Kerr modes with hopping on an open chain of three sites

The a are boson annihilation operators, with no limit on the numbers n = a†a. Enclose the lowest eigenvalue E₀ of
  (a) H = −2a₂†a₂ + a₁†²a₁² + a₂†²a₂² + a₃†²a₃² − (2a₁ + 2a₂ + 2a₃ + 2a₂†a₁ + 2a₃†a₂ + h.c.)
  (b) H = −8a₁†a₁ − 8a₂†a₂ − 8a₃†a₃ + 2a₁†²a₁² + 3a₂†²a₂² + 2a₃†²a₃² − (4a₁ + 4a₂ + 4a₃ + a₂†a₁ + a₃†a₂ + h.c.)
  (c) H = −8a₁†a₁ − 2a₂†a₂ − 8a₃†a₃ + a₁†²a₁² + 3a₂†²a₂² + a₃†²a₃² − (4a₁ + 2a₂ + 4a₃ + 6a₂†a₁ + 6a₃†a₂ + h.c.)
  (d) H = −4a₁†a₁ + 4a₂†a₂ − 4a₃†a₃ + a₁†²a₁² + a₂†²a₂² + a₃†²a₃² − (4a₁ + 4a₂ + 4a₃ + 2a₂†a₁ + 2a₃†a₂ + h.c.)

Bounds are rounded outwards (lower ones down, upper ones up). Percentages come from the rounded numbers as printed.

(a) With |A|² = A†A, put each term that changes the n's into a square:
  (1/6)|4a₁ − 3a₂|² = (8/3)a₁†a₁ + (3/2)a₂†a₂ − (2a₂†a₁ + h.c.)
  (1/6)|3a₂ − 4a₃|² = (3/2)a₂†a₂ + (8/3)a₃†a₃ − (2a₃†a₂ + h.c.)
  (1/3)|−3 + 2a₁|² = 3 + (4/3)a₁†a₁ − (2a₁ + h.c.)
  |−2 + a₂|² = 4 + a₂†a₂ − (2a₂ + h.c.)
  (1/3)|−3 + 2a₃|² = 3 + (4/3)a₃†a₃ − (2a₃ + h.c.)
Since a†²a² = n(n − 1), what is left is −10 and a function of each whole number n:
  n₁(n₁ − 1) − 4n₁ ≥ −6, at n₁ = 2
  n₂(n₂ − 1) − 6n₂ ≥ −12, at n₂ = 3
  n₃(n₃ − 1) − 4n₃ ≥ −6, at n₃ = 2
The squares are nonnegative, so adding all this gives E₀ ≥ −34.

For an upper bound, take coherent states with α = (1.4, 1.8, 1.4), which replace each a and a† by its α. Then ⟨H⟩ = −2·3.24 + 3.8416 + 10.4976 + 3.8416 − 4·1.4 − 4·1.8 − 4·1.4 − 4·2.52 − 4·2.52 = −26.8592.

Hence −34 ≤ E₀ ≤ −26.8592, a gap of 27% of the trial energy's depth below the vacuum (at 0).

(b) Take
  |a₁ − a₂|² = a₁†a₁ + a₂†a₂ − (a₂†a₁ + h.c.)
  |a₂ − a₃|² = a₂†a₂ + a₃†a₃ − (a₃†a₂ + h.c.)
  2|−2 + a₁|² = 8 + 2a₁†a₁ − (4a₁ + h.c.)
  2|−2 + a₂|² = 8 + 2a₂†a₂ − (4a₂ + h.c.)
  2|−2 + a₃|² = 8 + 2a₃†a₃ − (4a₃ + h.c.)
What is left is −24 and
  2n₁(n₁ − 1) − 11n₁ ≥ −21, at n₁ = 3
  3n₂(n₂ − 1) − 12n₂ ≥ −18, at n₂ = 2
  2n₃(n₃ − 1) − 11n₃ ≥ −21, at n₃ = 3
So E₀ ≥ −84.

For an upper bound, take coherent states with α = (1.6, 1.4, 1.6). Then ⟨H⟩ = −8·2.56 − 8·1.96 − 8·2.56 + 2·6.5536 + 3·3.8416 + 2·6.5536 − 8·1.6 − 8·1.4 − 8·1.6 − 2·2.24 − 2·2.24 = −64.6608.

Hence −84 ≤ E₀ ≤ −64.6608, a gap of 30% of the trial energy's depth below the vacuum (at 0). Numerically (uncertified) E₀ ≈ −74.1285, so the lower bound has 51% of the slack.

(c) Take
  (1/2)|3a₁ − 4a₂|² = (9/2)a₁†a₁ + 8a₂†a₂ − (6a₂†a₁ + h.c.)
  (1/2)|4a₂ − 3a₃|² = 8a₂†a₂ + (9/2)a₃†a₃ − (6a₃†a₂ + h.c.)
  (4/3)|−3 + a₁|² = 12 + (4/3)a₁†a₁ − (4a₁ + h.c.)
  |−2 + a₂|² = 4 + a₂†a₂ − (2a₂ + h.c.)
  (4/3)|−3 + a₃|² = 12 + (4/3)a₃†a₃ − (4a₃ + h.c.)
What is left is −28 and
  n₁(n₁ − 1) − (83/6)n₁ ≥ −329/6, at n₁ = 7
  3n₂(n₂ − 1) − 19n₂ ≥ −40, at n₂ = 4
  n₃(n₃ − 1) − (83/6)n₃ ≥ −329/6, at n₃ = 7
So E₀ ≥ −533/3 ≥ −177.6667.

For an upper bound, take coherent states with α = (2.6, 1.8, 2.6). Then ⟨H⟩ = −8·6.76 − 2·3.24 − 8·6.76 + 45.6976 + 3·10.4976 + 45.6976 − 8·2.6 − 4·1.8 − 8·2.6 − 12·4.68 − 12·4.68 = −152.872.

Hence −177.6667 ≤ E₀ ≤ −152.872, a gap of 16% of the trial energy's depth below the vacuum (at 0).

(d) Take
  (1/6)|3a₁ − 4a₂|² = (3/2)a₁†a₁ + (8/3)a₂†a₂ − (2a₂†a₁ + h.c.)
  (1/6)|4a₂ − 3a₃|² = (8/3)a₂†a₂ + (3/2)a₃†a₃ − (2a₃†a₂ + h.c.)
  2|−2 + a₁|² = 8 + 2a₁†a₁ − (4a₁ + h.c.)
  (2/3)|−3 + 2a₂|² = 6 + (8/3)a₂†a₂ − (4a₂ + h.c.)
  2|−2 + a₃|² = 8 + 2a₃†a₃ − (4a₃ + h.c.)
What is left is −22 and
  n₁(n₁ − 1) − (15/2)n₁ ≥ −18, at n₁ = 4
  n₂(n₂ − 1) − 4n₂ ≥ −6, at n₂ = 2
  n₃(n₃ − 1) − (15/2)n₃ ≥ −18, at n₃ = 4
So E₀ ≥ −64.

For an upper bound, take coherent states with α = (2, 1.5, 2). Then ⟨H⟩ = −4·4 + 4·2.25 − 4·4 + 16 + 5.0625 + 16 − 8·2 − 8·1.5 − 8·2 − 4·3 − 4·3 = −53.9375.

Hence −64 ≤ E₀ ≤ −53.9375, a gap of 19% of the trial energy's depth below the vacuum (at 0).